Closed-walk bounds for the Γ-matrix Kitaev model on a planar tiling (5⁴; 5².8), K = (1, 3, 3)

Spins 3/2, each with five anticommuting Hermitian matrices Γ that square to 1, sit on an infinite planar tiling with the polygons (5⁴; 5².8) around its vertices. Its 2D cell has nine sites (A, B1 to B4, C1 to C4), and C3(0,−1) is C3 shifted by (0,−1) cells. Each cell's 14 bonds form three symmetry classes:
class 1, K₁ = 1: B1–C2, B1–C4, B2–C1, B2–C3(0,−1), B3–C1, B3–C2(1,0), B4–C3, B4–C4(1,1) (making octagons)
class 2, K₂ = 3: B1–B2, B3–B4 (making dimers)
class 3, K₃ = 3: A–C1, A–C2, A–C3, A–C4(0,1) (making four-arm stars)
A site uses a different Γ for each of its bonds in H = Σ K ΓᵢΓⱼ. Bound the ground-state energy per site, e, without assuming a flux sector.

Bounds are rounded outwards (lower ones down, upper ones up), and any percentage after “over” down. Gaps come from the printed bounds.

Kitaev's mapping turns H into free Majorana fermions with conserved bond signs uᵢⱼ = −uⱼᵢ = ±1. For the best signs, e = −⟨|ε|⟩/2, averaged over the eigenvalues ε of Mᵢⱼ = iKuᵢⱼ. Row sums show |ε| ≤ 12. The moments μₙ = ⟨εⁿ⟩ count closed walks, and odd loops cancel against their reverses. Let w₁, w₂, w₃, w₄, w₅, w₆ be the mean product of iu around these loops, from −1 (π flux) to 1:
w₁: A–C2–B1–B2–C1–B3–B4–C3, four octagons a cell
w₂: A–C1–B3–C2(1,0)–A(1,0)–C4(1,1)–B4–C3, two octagons a cell
w₃: B1–C2–B3(−1,0)–C1(−1,0)–B2(−1,0)–C3(−1,−1)–B4(−1,−1)–C4, one octagon a cell
w₄: A–C2–B1–B2–C3(0,−1)–B4(0,−1)–C4(1,0)–B1(1,0)–C2(1,0)–B3–B4–C3, four dodecagons a cell
w₅: A–C1–B2–C3(0,−1)–B4(0,−1)–C4(1,0)–B1(1,0)–C2(1,0)–A(1,0)–C4(1,1)–B4–C3, four dodecagons a cell
w₆: B1–B2–C1–B3–B4–C3–B2(0,1)–B1(0,1)–C4(0,1)–B4(−1,0)–B3(−1,0)–C2, one dodecagon a cell
With ΣK² = 36 at A, 11 at B1 and 11 at C1,
  μ₂ = 124/9
  μ₄ = 1180/3
  μ₆ = 122740/9
  μ₈ = 4588148/9 + 576w₁ + 288w₂ + (16/9)w₃
  μ₁₀ = 19553516 + 46080w₁ + 32040w₂ + (1600/9)w₃
  μ₁₂ = 2269730860/3 + 2585952w₁ + 2387664w₂ + (37792/3)w₃ + 864w₄ + 864w₅ + 216w₆

Cauchy–Schwarz gives e ≥ −√μ₂/2 ≥ −1.8560. An even polynomial that touches t = |ε| from above at 2 and 6 uses more:
  10944 + 3760t² − 92t⁴ + t⁶ − 12288t = (t − 2)²(t − 6)²(76 + 16t + t²) ≥ 0.
Averaging gives 12288⟨|ε|⟩ ≤ 361796/9 for any flux. So e ≥ −90449/55296 > −1.6358.

For a trial sector, take u = 1 along each bond as listed, but −1 on B1–C4, B3–C2(1,0) and A–C4(0,1), repeated by (1,1) and (1,−1). Then w₁ = −1, w₂ = −1, w₃ = −1, w₄ = 1, w₅ = 1 and w₆ = 1, and this sector has μ₄ = 1180/3 and μ₆ = 122740/9. Hölder's inequality gives e ≤ −√(μ₂³/μ₄)/2 ≤ −1.2893, and polynomials under |ε| of degree 8, 12, 16, 20 and 60 give −1.4590, −1.4722, −1.4794, −1.5016 and −1.5194. An uncertified band sum is −1.5207.

Any even polynomial above |ε| on [0, 12] bounds e from below once every loop is given its worst flux. A linear program picks one of each degree, and Sturm's theorem checks it. The last two columns describe the uncertified optimum, and like the gap they use the loop relations.
degree | loop types | e ≥ | with loop relations | relative gap to −1.5194 | touches at t | w₁, w₂, w₃, w₄
2 | 0 | −1.8560 | −1.8560 | 22% | 3.7 | –
4 | 0 | −1.7980 | −1.7980 | 18% | 3.5, 12.0 | –
6 | 0 | −1.6349 | −1.6349 | 7.6% | 2.1, 6.0 | –
8 | 3 | −1.6294 | −1.6294 | 7.2% | 2.1, 5.9, 12.0 | −1, −1, −1
10 | 3 | −1.5491 | −1.5491 | 2.0% | 0.8, 3.5, 6.2 | −1, 1, −1
12 | 6 | −1.5464 | −1.5464 | 1.8% | 0.8, 3.5, 6.2, 12.0 | −1, 1, −1, 1
14 | 18 | −1.5347 | −1.5345 | 0.99% | 0.6, 3.4, 4.9, 6.2 | −1, −0.43, −0.43, 0.43
16 | 35 | −1.5338 | −1.5335 | 0.93% | 0.6, 3.4, 4.8, 6.2 | −1, −0.42, −0.42, 0.42
18 | 81 | −1.5287 | −1.5280 | 0.57% | 0.5, 3.0, 3.7, 6.1, 6.3 | −1, −1, −1, 1
20 | 221 | −1.5287 | −1.5279 | 0.56% | 0.5, 3.0, 3.7, 6.1, 6.2 | −1, −1, −1, 1
Two loops of type 1 merge into one of type 6, whose sign is their product. That relation requires −2w₁ − w₆ ≤ 1. Without the relations, the optimum at degree 14 has w₁ = −1 and w₆ = −1, which makes the left side 3.

The best lower bound is the table's entry for degree 20 with loop relations, from a separate polynomial that isn't printed. So −1.5279 ≤ e ≤ −1.5194. At degree 20 with the loop relations, w₁ ≥ −0.15 would force e ≥ −1.5193, so over 57% of those octagons have π flux. The 0.0085 between the bounds is too wide for this energy argument to fix the sign of w₂ or w₃. Only w₁, w₂ and w₃ were tested in this way.